Three charges, L = 1 with even parity: a lower bound from the local energy, built term by term

Particles 1, 2 and 3 move with masses 1, 1 and 4 and charges −1, −1 and 4, and their centre of mass is at rest. The distances of 1 and 2 from 3 are a and b, and from each other u. Throughout, ∇² stands for Σ∇ᵢ²/mᵢ and ∇f·∇g for Σ∇ᵢf·∇ᵢg/mᵢ, summed over the moving particles. E is the lowest level with orbital angular momentum 1 and even parity. In units with ħ = 1, in which the Coulomb energy of unit charges at unit distance is 1,
  H = −∇²/2 + V, with V = −4/a − 4/b + 1/u.
A large variational calculation gives E ≈ −2.70880 (computed), and the continuum for this symmetry starts at −1.6 (the symmetry rules out s orbitals). The task is to prove a lower bound without a basis set.

The configurations are |a − b| ≤ u ≤ a + b. The cosines of the triangle's angles at 1, 2 and 3 are c₁ = (a² + u² − b²)/(2au), c₂ = (b² + u² − a²)/(2bu) and c = (a² + b² − u²)/(2ab). The Cartesian coordinates x₁, y₁, x₂, y₂ are measured from 3. The lowest state with angular momentum 0 about the z axis is unique and has no nodes beyond those that its symmetry forces, so it is χ times a function of a, b and u that is symmetric in a and b, where χ = x₁y₂ − y₁x₂. As ∇²χ = 0, ∇²(χf) = χΔf, where Δf = ∇²f + 2∇χ·∇f/χ. Then
  |∇a|² = 5/4, |∇b|² = 5/4, |∇u|² = 2, ∇a·∇b = c/4, ∇a·∇u = c₁, ∇b·∇u = c₂, Δa = 5/a, Δb = 5/b, Δu = 8/u.

The local energy of φ = χ exp(−S) is
  W = Hφ/φ = V + ΔS/2 − |∇S|²/2.
For any state ψ of this form, integration by parts gives ⟨ψ|H − W|ψ⟩ = ∫|∇ψ − ψ∇φ/φ|²/2 ≥ 0, so E ≥ inf W (Barta's inequality). Here S must be finite inside the region. It may have cusps, but no kink across a surface, which would add a delta function to W. W is concave in the coefficients of S, so optimizing them is a convex problem with one constraint for each configuration, and only a few constraints are active. Adding a multiple of f to S changes W at the rate Δf/2 − ∇S·∇f. It can raise the best bound by at most its coefficient times the sum of these rates, weighted by the active constraints' Lagrange multipliers. Limits are for ε → 0⁺. Where W diverges, the constraint is that its leading coefficient is not negative, and the rates are those of that coefficient. The rates use the printed coefficients. Multipliers and optimized values are only computed. The multipliers add up to 1, apart from those where W diverges, and negligible ones are left out. “Proved” means that W ≥ the bound, with its denominators cleared, was verified rigorously for all configurations by Bernstein subdivision. Proved bounds are rounded down, and the gaps and their percentages come from the bounds and E as printed.

Start with S = α(a + b) + βu, for which
  W = (5α − 8)/(2a) + (5α − 8)/(2b) + (4β + 1)/u − 5α²/4 − β² − α²c/4 − αβc₁ − αβc₂.
With β = 0 and α = 1.6, E ≥ −3.84 is proved, which leaves a gap of 1.1 to the computed E.
At the optimum, the active constraints are:
  (1) a = 1/ε + 2, b = 2, u = 1/ε (particle 1 far away, in line on the same side of 3): W → −3α²/2 − β² + 5α/4 − 2, multiplier 1
  (2) a = 2 + ε, b = ε, u = 2 (particle 2 at 3, in line on the same side of 3): εW → 5α/2 − 4, multiplier 1.4
Constraint (1) lies on a = 1/ε + b, u = 1/ε, where
  W → (5α − 8)/(2b) − 3α²/2 − β².

Each new term comes from a scan of simple ones, with constants sized from the variational wave function. Every candidate in turn is added, with all the coefficients roughly optimized, and one is picked by how much of the gap it closes, with a penalty for a long Δf. The other candidates shown are sampled afterwards, favouring those that gain, but leaving out any that beat it or nearly tie. Pairs of the candidates shown are tried too, though some may be skipped. A pair is kept only if it looks clearly better than those tried that include the term picked and have no tiny coefficient. The search also tries dropping a term that it added earlier, or changing any constant in it. These tries are reported only when they are adopted.

Round 1. About 120 candidates are tried for a term γf, including these:
  f = ab/(1 + a + b)², Δf = 5a/(b(1 + a + b)²) + 5b/(a(1 + a + b)²) + c/(2(1 + a + b)²) − a(15 + c)/(1 + a + b)³ − b(15 + c)/(1 + a + b)³ + 3ab(5 + c)/(1 + a + b)⁴.
  f = ln(0.5 + a) + ln(0.5 + b), Δf = 5/(a(0.5 + a)) − 5/(4(0.5 + a)²) + 5/(b(0.5 + b)) − 5/(4(0.5 + b)²).
  f = ab/(a + b + u), Δf = (4a³ − 12a²b + 16a²u − 12ab² − 4abu + au² + 4b³ + 16b²u + bu² − u³)/(4abu(a + b + u)).
  f = ln(5 + a) + ln(5 + b), Δf = 5/(a(5 + a)) − 5/(4(5 + a)²) + 5/(b(5 + b)) − 5/(4(5 + b)²).
The rates are left out, because not all their weighted sums are reliable.
With all the coefficients optimized again:
  f | best γ | bound
  ab/(1 + a + b)² | no gain (meaning under about 1% of what is left to gain)
  ln(0.5 + a) + ln(0.5 + b) | 0.72 | −2.97
  ab/(a + b + u) | 0.61 | −3.27
  ln(5 + a) + ln(5 + b) | 6.6 | −2.90
Keep ln(5 + a) + ln(5 + b), so that S = α(a + b) + βu + γ(ln(5 + a) + ln(5 + b)).
With γ = 7, β = 0.14 and α = 0.34, E ≥ −2.9 is proved, which leaves a gap of 0.19.
At the optimum, the active constraint is:
  (1) a = 2.42, b = 0.88, u = 2.36 (76° apart as seen from 3): multiplier 1

Round 2. About 120 candidates are tried for a term δf, including these:
  f = ln(20 + u²), Δf = 20/(20 + u²) − 8u²/(20 + u²)².
  f = abu/(20 + a + b + u)³.
  f = ab/(a + b), Δf = (10a⁴ + 6a³b + 6ab³ − abu² + 10b⁴)/(2ab(a + b)³).
  f = ab/(a + b + u).
  f = ln(5 + a + b + u), Δf = 5/(a(5 + a + b + u)) + 5/(b(5 + a + b + u)) + 8/(u(5 + a + b + u)) − (9 + c + 4c₁ + 4c₂)/(2(5 + a + b + u)²).
  f = b/(10 + a + u) + a/(10 + b + u).
One more from the sample is left out, because its weighted sum of rates is unreliable.
With all the coefficients optimized again:
  f | rate at (1) | best δ | bound
  ln(20 + u²) | 0.051 | 1.5 | −2.836
  abu/(20 + a + b + u)³ | 0.00014 | 440 | −2.850
  ab/(a + b) | 0.17 | 0.37 | −2.840
  ab/(a + b + u) | 0.15 | 0.69 | −2.804
  ln(5 + a + b + u) | −0.023 | −1.8 | −2.852
  b/(10 + a + u) + a/(10 + b + u) | −0.014 | −2.8 | −2.858
Keep ab/(a + b + u), so that S = α(a + b) + βu + γ(ln(5 + a) + ln(5 + b)) + δab/(a + b + u).
With δ = 0.7, γ = 1.8, β = 0.19 and α = 0.992, E ≥ −2.807 is proved, which leaves a gap of 0.098.
At the optimum, the active constraints are:
  (1) a = 3.5, b = 1.08, u = 3.11 (60° apart as seen from 3): multiplier 0.49
  (2) a = 1.19, b = 1.17, u = 1.8 (99° apart as seen from 3): multiplier 0.48
  (3) a = 0.5, b = 0.5, u = 1 (in line on opposite sides of 3): multiplier 0.03
Constraint (3) lies on a = 0.5u, b = 0.5u, where
  W = (40α + 16β + 5δ − 60)/(4u) + 10γ/(u(5 + 0.5u)) − 5γ/(4(5 + 0.5u)²) − (α + β + δ/8 + γ/(5 + 0.5u))².

Round 3. About 120 candidates are tried for a term ηf, including these:
  f = ln(3 + a + b), Δf = 5/(a(3 + a + b)) + 5/(b(3 + a + b)) − (5 + c)/(2(3 + a + b)²).
  f = ln(20 + u²).
  f = (a − b)²/(1 + a + b), Δf = 10(a − b)/(a(1 + a + b)) − 10(a − b)/(b(1 + a + b)) + (5 − c)/(1 + a + b) − 5(a − b)²/(a(1 + a + b)²) − 5(a − b)²/(b(1 + a + b)²) + (5 + c)(a − b)²/(1 + a + b)³.
  f = au/(1 + a + u) + bu/(1 + b + u).
With all the coefficients optimized again:
  f | rates at (1), (2), (3) | weighted sum | best η | bound
  ln(3 + a + b) | −0.150, 0.0673, 1.64 | 0.0080 | no gain
  ln(20 + u²) | 0.050, 0.028, 0.16 | 0.043 | 1.2 | −2.773
  (a − b)²/(1 + a + b) | −0.56, 0.77, 1.5 | 0.14 | 0.072 | −2.797
  au/(1 + a + u) + bu/(1 + b + u) | −0.31, −0.049, 2.3 | −0.11 | −0.15 | −2.790
Keep ln(20 + u²), so that S = α(a + b) + βu + γ(ln(5 + a) + ln(5 + b)) + δab/(a + b + u) + η ln(20 + u²).
With η = 1.2, δ = 0.6, γ = 3.6, β = −0.06 and α = 0.73, E ≥ −2.776 is proved, which leaves a gap of 0.067.
At the optimum, the active constraints are:
  (1) a = 2.68, b = 1.09, u = 2.8 (85° apart as seen from 3): multiplier 0.81
  (2) a = 1.02, b = 1.02, u = 1.21 (73° apart as seen from 3): multiplier 0.19
  (3) a = 0.5ε, b = 0.5ε, u = ε (both at 3, in line on opposite sides of 3): εW → 10α + 4β + 2γ + 5δ/4 − 15, multiplier 0.018

Round 4. About 110 candidates are tried for a term ζf, including these:
  f = 1/(3 + a + b), Δf = −5/(a(3 + a + b)²) − 5/(b(3 + a + b)²) + (5 + c)/(3 + a + b)³.
  f = ln(3 + a + b − u), Δf = 5/(a(3 + a + b − u)) + 5/(b(3 + a + b − u)) − 8/(u(3 + a + b − u)) − (9 + c − 4c₁ − 4c₂)/(2(3 + a + b − u)²).
  f = ab/(3 + a + b)², Δf = 5a/(b(3 + a + b)²) + 5b/(a(3 + a + b)²) + c/(2(3 + a + b)²) − a(15 + c)/(3 + a + b)³ − b(15 + c)/(3 + a + b)³ + 3ab(5 + c)/(3 + a + b)⁴.
  f = (b − u)/(2 + a) + (a − u)/(2 + b), Δf = 5/(b(2 + a)) − 8/(u(2 + a)) − 5(b − u)/(a(2 + a)²) + (4c₁ − c)/(2(2 + a)²) + 5(b − u)/(2(2 + a)³) + 5/(a(2 + b)) − 8/(u(2 + b)) − 5(a − u)/(b(2 + b)²) + (4c₂ − c)/(2(2 + b)²) + 5(a − u)/(2(2 + b)³).
  f = ln(1 + a + u) + ln(1 + b + u), Δf = 5/(a(1 + a + u)) + 8/(u(1 + a + u)) − (13 + 8c₁)/(4(1 + a + u)²) + 5/(b(1 + b + u)) + 8/(u(1 + b + u)) − (13 + 8c₂)/(4(1 + b + u)²).
With all the coefficients optimized again:
  f | rates at (1), (2), (3) | weighted sum | best ζ | bound
  1/(3 + a + b) | 0.019, −0.020, −1.1 | −0.0082 | −0.65 | −2.769
  ln(3 + a + b − u) | −0.070, −0.21, 2 | −0.061 | −0.46 | −2.755
  ab/(3 + a + b)² | −0.011, −0.0020, 0 | −0.0093 | −5.0 | −2.749
  (b − u)/(2 + a) + (a − u)/(2 + b) | 0.047, −0.57, 1 | −0.052 | −0.073 | −2.769
  ln(1 + a + u) + ln(1 + b + u) | −0.37, 0.85, 18 | 0.19 | 0.048 | −2.769
Keep ab/(3 + a + b)², so that S = α(a + b) + βu + γ(ln(5 + a) + ln(5 + b)) + δab/(a + b + u) + η ln(20 + u²) + ζab/(3 + a + b)².
With ζ = −5, η = 0.8, δ = 1.2, γ = 3.5, β = 0.05 and α = 0.732, E ≥ −2.75 is proved, which leaves a gap of 0.041.

So far, S = 0.732(a + b) + 0.05u + 3.5(ln(5 + a) + ln(5 + b)) + 1.2ab/(a + b + u) + 0.8 ln(20 + u²) − 5ab/(3 + a + b)²
gives E ≥ −2.75. The gap is 3.6% of the first one, and 3.7% of the binding energy. Optimized, all the terms give −2.749, and leaving out one that was added earlier would give:
  without ln(5 + a) + ln(5 + b): −3.27
  without ab/(a + b + u): −2.816
  without ln(20 + u²): −2.780

The search went further. Those steps are left out, as each gained little or was not proved, but they did lead to a better bound. The best one proved is E ≥ −2.745, which leaves a gap of 0.036, and comes from
  S = 0.862(a + b) + 0.01u + 2.7(ln(5 + a) + ln(5 + b)) + 1.04ab/(a + b + u) + 0.5 ln(20 + u²) − 3ab/(3 + a + b)² + 3u²/(10 + a + b)².